Rotational levels of ²⁰⁵Tl³⁵Cl up to J = 80

For the ¹Σ⁺ state of ²⁰⁵Tl³⁵Cl, let ρ = r/(2.51 Å) > 0 be the scaled bond length and z = 1 − 1/ρ. At rotational quantum number J, in cm⁻¹,

H_J = 0.08957(−d²/dρ² + J(J + 1)/ρ²) + V, V = 227700z² − 282000z³ − 191000z⁴ − 1023000z⁵ + 16000000z⁶.

The constant B = 0.08957 belongs to the reduced mass 29.873 u. V was fitted to CCSD(T)/def2-TZVPP energies from 2.30 to 2.88 Å (rms error 0.9 cm⁻¹ about its unrounded minimum) and made to keep a single well outside that range; the rounded numbers define H_J.

Bound the lowest eigenvalue E(J) for J ≤ 80, and the rotational constant B₀ = 0.08957⟨1/ρ²⟩ of the J = 0 state. All claims are about this model, not about experiment.

Bounds, including the coefficients of linear ones, the range of B₀'s percentage change and any figure marked "at least", are rounded outwards (lower ones down, upper ones up). Gaps and percentages come from the printed numbers.

By Sturm's theorem V ≥ 180990z² for all z < 1. The right side is Kratzer's potential, 180990/ρ² − 361980/ρ + 180990. Its 1/ρ² term joins the centrifugal one, leaving a Coulomb problem at any J. With g = 180990/0.08957 = 2020654.24 and n = ½ + √(g + (J + ½)²),

E(J) ≥ 180990·(1 − g/n²).

At J = 0, n = 1421.997269 and E ≥ 127.2; at J = 80, n = 1424.274732 and E ≥ 705.2. The curve 181000z² − 1, also under V and with its own g = 2020765.88, gives a lower bound β on the next level when n is raised by 1.

Trial functions ρ^p exp(−bρ) have rational moments. For J = 0 take p = 1591.9 and b = 1590, so that (3183.8 − k)⟨zᵏ⁺¹⟩ = (3.8 − 2k)⟨zᵏ⟩ + k⟨zᵏ⁻¹⟩ and ⟨z⟩ = 0.00119, ⟨z²⟩ = 0.000314864, ⟨z³⟩ = 7.304×10⁻⁷, ⟨z⁴⟩ = 2.96×10⁻⁷, ⟨z⁵⟩ = 5.27×10⁻¹⁰ and ⟨z⁶⟩ = 4.65×10⁻¹⁰. The kinetic energy is 0.08957·1590²/3182.8 = 71.1455 and ⟨V⟩ = 71.6945 − 0.2060 − 0.0566 − 0.0005 + 0.0074. The sum ε, rounded up below, is an upper bound, and with the variance σ² Temple's lower bound is ε − σ²/(β − ε).

J | Kratzer's bound | p | b | ε | σ² | β | Temple's bound
0 | 127.2 | 1591.9 | 1590 | 142.585 | 15.2 | 380.3 | 142.520
20 | 164.8 | 1592.2 | 1590 | 180.118 | 15.1 | 417.8 | 180.054
40 | 273.8 | 1593 | 1590 | 289.074 | 15.1 | 526.7 | 289.010
60 | 454.1 | 1589.2 | 1585 | 469.245 | 15.2 | 706.5 | 469.180
80 | 705.2 | 1586 | 1580 | 720.288 | 15.3 | 957.1 | 720.223

At J = 80 the gap between the bounds, relative to the rotational energy 577.7, is 2.6% with Kratzer's curve (200 ms) and 0.011% with Temple's (70 ms, given β). Mixing in the powers ρ^(p−2) to ρ^(p+2) gives [720.269597, 720.269617], or 3.5×10⁻⁶% (5 ms, given β, p and b), and with ρ^(p−4) to ρ^(p+4) the gap is 1.7×10⁻⁷% (6 ms). Those nine functions give 142.566510 ≤ E(0) ≤ 142.566511, 180.100119 ≤ E(20) ≤ 180.100120, 289.055689 ≤ E(40) ≤ 289.055690, 469.226420 ≤ E(60) ≤ 469.226421 and 720.269614 ≤ E(80) ≤ 720.269615.

H_J is linear in λ = J(J + 1), so E is a minimum of linear functions and concave in λ. It lies above the chord from λ = 0 to 6480, and below the line given by the J = 0 trial function, whose ⟨1/ρ²⟩ is 3180²/(3183.8·3182.8). For all 81 values of J at once,

142.566 + 0.0891517λ ≤ E(J) ≤ 142.585 + 0.0893844λ.

At J = 40 (λ = 1640) this reads 288.774788 ≤ E ≤ 289.175416. The chord loses 0.28 there, against 15 for Kratzer's curve.

B₀ is the slope at λ = 0, so it lies between the slopes of the chords on either side. The operator is just as well defined for the unphysical λ = ±¼. Thirteen functions give E ≥ 142.5441656839 at λ = −¼, E ≤ 142.5665108259 at 0 and E ≥ 142.5888559632 at ¼, so 0.089380549 ≤ B₀ ≤ 0.089380568. Zero-point motion thus changes the rotational constant of ²⁰⁵Tl³⁵Cl by −0.2116% to −0.2114%. Dunham's first-order estimate, with ω = 2√(0.08957·227700) and a₁ = −282000/227700 − 2, is B + 3B²(1 + a₁)/ω = 0.089381372, too high by at least 8.0×10⁻⁷.

Concavity also makes the rigid rotor E(0) + B₀λ an upper bound. Its certified excess, beside the usual centrifugal estimate (0.08957²/227700)λ², is:

J | excess | estimate
20 | [0.0062205, 0.0062306] | 0.00621528
40 | [0.094920, 0.094954] | 0.094765
60 | [0.472898, 0.472970] | 0.471981
80 | [1.48285, 1.48298] | 1.47949

At J = 80 the estimate is too low by at least 0.0033.

Gaps and ratios use the printed bounds unless stated. Intermediate decimals and uncertified values are each rounded from full precision.